Contact forces on a line: energy bounds for AAB, ABB and AABB with masses 4 : 3

Particles on a continuous line, at zero total momentum, have H = Σpᵢ²/2mᵢ − Σgᵢⱼ δ(xᵢ − xⱼ), with ħ = 1, masses m_A = 4 and m_B = 3, and couplings g_AA = 0, g_AB = 1 and g_BB = 0. Like particles are bosons. Bound the bottom E of the spectrum of AAB, ABB and AABB, and test its stability.

Bounds given as decimals are rounded outwards (lower ones down, upper ones up), and decimal values of ε down. Percentages come from the printed numbers.

Pairs. If the kinetic energy is shared out as Σaᵢⱼpᵢⱼ², with pᵢⱼ conjugate to xᵢ − xⱼ, each attractive pair contributes at least −g²/4a. With μ the reduced mass, the naive a = 1/[2μ(N − 1)], for N particles, drops the pairs' overall motion, and Hall and Post's a = (mᵢ + mⱼ)/(2μΣm) does not. Their optimized version also mixes spectators' momenta into each pᵢⱼ (particles are numbered alphabetically). Percentages are gaps to the best upper bound, relative to its size.
For AAB, the attractive pairs AB get a = 7/48 and E ≥ 2 × (−12/7) = −24/7 (90%), or a = 49/264 and E ≥ 2 × (−66/49) = −132/49 (49%). With p₁₃ = (p₁ − p₃)/2 − (8/43)p₂, the shares can be a = 0.2654, rounded down, and E ≥ −1.884 (4.3%).
For ABB, the attractive pairs AB get a = 7/48 and E ≥ 2 × (−12/7) = −24/7 (95%), or a = 49/240 and E ≥ 2 × (−60/49) = −120/49 (39%). With p₁₂ = (p₁ − p₂)/2 + (39/142)p₃, the shares can be a = 0.2775, rounded down, and E ≥ −1.802 (2.4%).
For AABB, the attractive pairs AB get a = 7/72 and E ≥ 4 × (−18/7) = −72/7 (144%), or a = 7/48 and E ≥ 4 × (−12/7) = −48/7 (63%). With p₁₃ = (p₁ − p₃)/2 − (13/300)p₂ + (19/150)p₄, the shares can be a = 0.21169, rounded down, and E ≥ −4.724 (12%).

Orderings. Cut space into the orderings of the particles, and split each contact's g into shares y and y′ for the two orderings that meet there. In one ordering, give the particles numbers u that step up by y from left to right. Completing the squares |∂ᵢΨ + 2mᵢuᵢΨ|², with Σmu shifted to 0, absorbs those shares and leaves the energy ε = −2[Σmu² − (Σmu)²/Σm], so E ≥ min ε. One choice is y = g/2. Another is Barta's, 2mᵢuᵢ = −∂ᵢ ln ψ for ψ = exp(−Σκᵢⱼ|xᵢ − xⱼ|) with κ = μg, and then ε is ψ's local energy. Mirror images are counted together.
For AAB, κ = 0 (AA) and 12/7 (AB).
ordering | ε for y = g/2 | 2mu from ψ | its ε
AAB | −12/11 | −12/7, −12/7, 24/7 | −132/49
ABA | −4 | −12/7, 0, 12/7 | −36/49
Halving is limited by ABA, where u = (0, 1/2, 1) and E ≥ −2[19/4 − (11/2)²/11] = −4 (121%). Barta's choice is limited by AAB, and gives E ≥ −132/49 (49%).
For ABB, κ = 12/7 (AB) and 0 (BB).
ordering | ε for y = g/2 | 2mu from ψ | its ε
ABB | −6/5 | −24/7, 12/7, 12/7 | −120/49
BAB | −3 | −12/7, 0, 12/7 | −48/49
Halving is limited by BAB, where u = (0, 1/2, 1) and E ≥ −2[4 − 5²/10] = −3 (70%). Barta's choice is limited by ABB, and gives E ≥ −120/49 (39%).
For AABB, κ = 0 (AA), 12/7 (AB) and 0 (BB).
ordering | ε for y = g/2 | 2mu from ψ | its ε
AABB | −12/7 | −24/7, −24/7, 24/7, 24/7 | −48/7
ABAB | −61/7 | −24/7, 0, 0, 24/7 | −24/7
ABBA | −4 | −24/7, 0, 0, 24/7 | −144/49
BAAB | −3 | −24/7, 0, 0, 24/7 | −192/49
Halving is limited by ABAB, where u = (0, 1/2, 1, 3/2) and E ≥ −2[23/2 − 10²/14] = −61/7 (107%). Barta's choice is limited by AABB, and gives E ≥ −48/7 (63%).

Best shares. Maximizing min ε, with y + y′ ≥ g at each contact, is a convex problem, whose solution is rounded here. The last column compares its multipliers with the orderings' probabilities in the best one-term trial state, each rounded so that they add up to 1. For AAB:
ordering | y | ε | probability
AAB | 0, 0.66 | −1.901 | 0.657 / 0.575
ABA | 0.34, 0.34 | −1.850 | 0.343 / 0.425
So E ≥ −1.901, and with six decimals in y, E ≥ −1.884 (4.3%, 0.05 s).
For ABB:
ordering | y | ε | probability
ABB | 0.613, 0 | −1.804 | 0.613 / 0.543
BAB | 0.387, 0.387 | −1.798 | 0.387 / 0.457
So E ≥ −1.804, and with six decimals in y, E ≥ −1.802 (2.4%, <0.01 s).
For AABB:
ordering | y | ε | probability
AABB | 0, 0.79, 0 | −4.280 | 0.296 / 0.236
ABAB | 0.403, 0.21, 0.483 | −4.290 | 0.354 / 0.381
ABBA | 0.517, 0, 0.517 | −4.277 | 0.154 / 0.175
BAAB | 0.597, 0, 0.597 | −4.277 | 0.196 / 0.208
So E ≥ −4.290, and with six decimals in y, E ≥ −4.283 (1.6%, 0.02 s).

Upper bounds. The state exp(−Σ c × gap between neighbours) is continuous if each rate c depends only on the two groups that the gap separates, and an ordering then has weight Π1/c, as does its mirror image.
For AAB, ψ has c = 12/7 (A|AB) and 24/7 (B|AA), and the weighted mean of its ε gives E ≤ −12/7. Rates (2.1, 3.1) give −1.788, and a sum of six such terms gives −1.807 (0.2 s).
For ABB, ψ has c = 24/7 (A|BB) and 12/7 (B|AB), and the weighted mean of its ε gives E ≤ −12/7. Rates (3.2, 1.9) give −1.749, and a sum of six such terms gives −1.760 (0.3 s).
For AABB, ψ has c = 24/7 (A|ABB), 24/7 (B|AAB), 48/7 (AA|BB) and 24/7 (AB|AB), and the weighted mean of its ε gives E ≤ −144/35. Rates (3.7, 3.4, 6.3, 3.9) give −4.183, and a sum of six such terms gives −4.215 (1.8 s).

Result. The same method bounds the fragments, whose energies are the break-up thresholds. For AAB, −1.884 ≤ E ≤ −1.807. The thresholds obey E(AB) ≥ −6/7 and E(AA) ≥ 0, so AAB is stable by at least 0.94. For ABB, −1.802 ≤ E ≤ −1.760. The thresholds obey E(AB) ≥ −6/7 and E(BB) ≥ 0, so ABB is stable by at least 0.90. For AABB, −4.283 ≤ E ≤ −4.215. The thresholds obey E(AAB) ≥ −1.884, E(ABB) ≥ −1.802, E(AB) + E(AB) ≥ −1.715 and E(BB) + E(AA) ≥ 0, so AABB is stable by at least 2.3.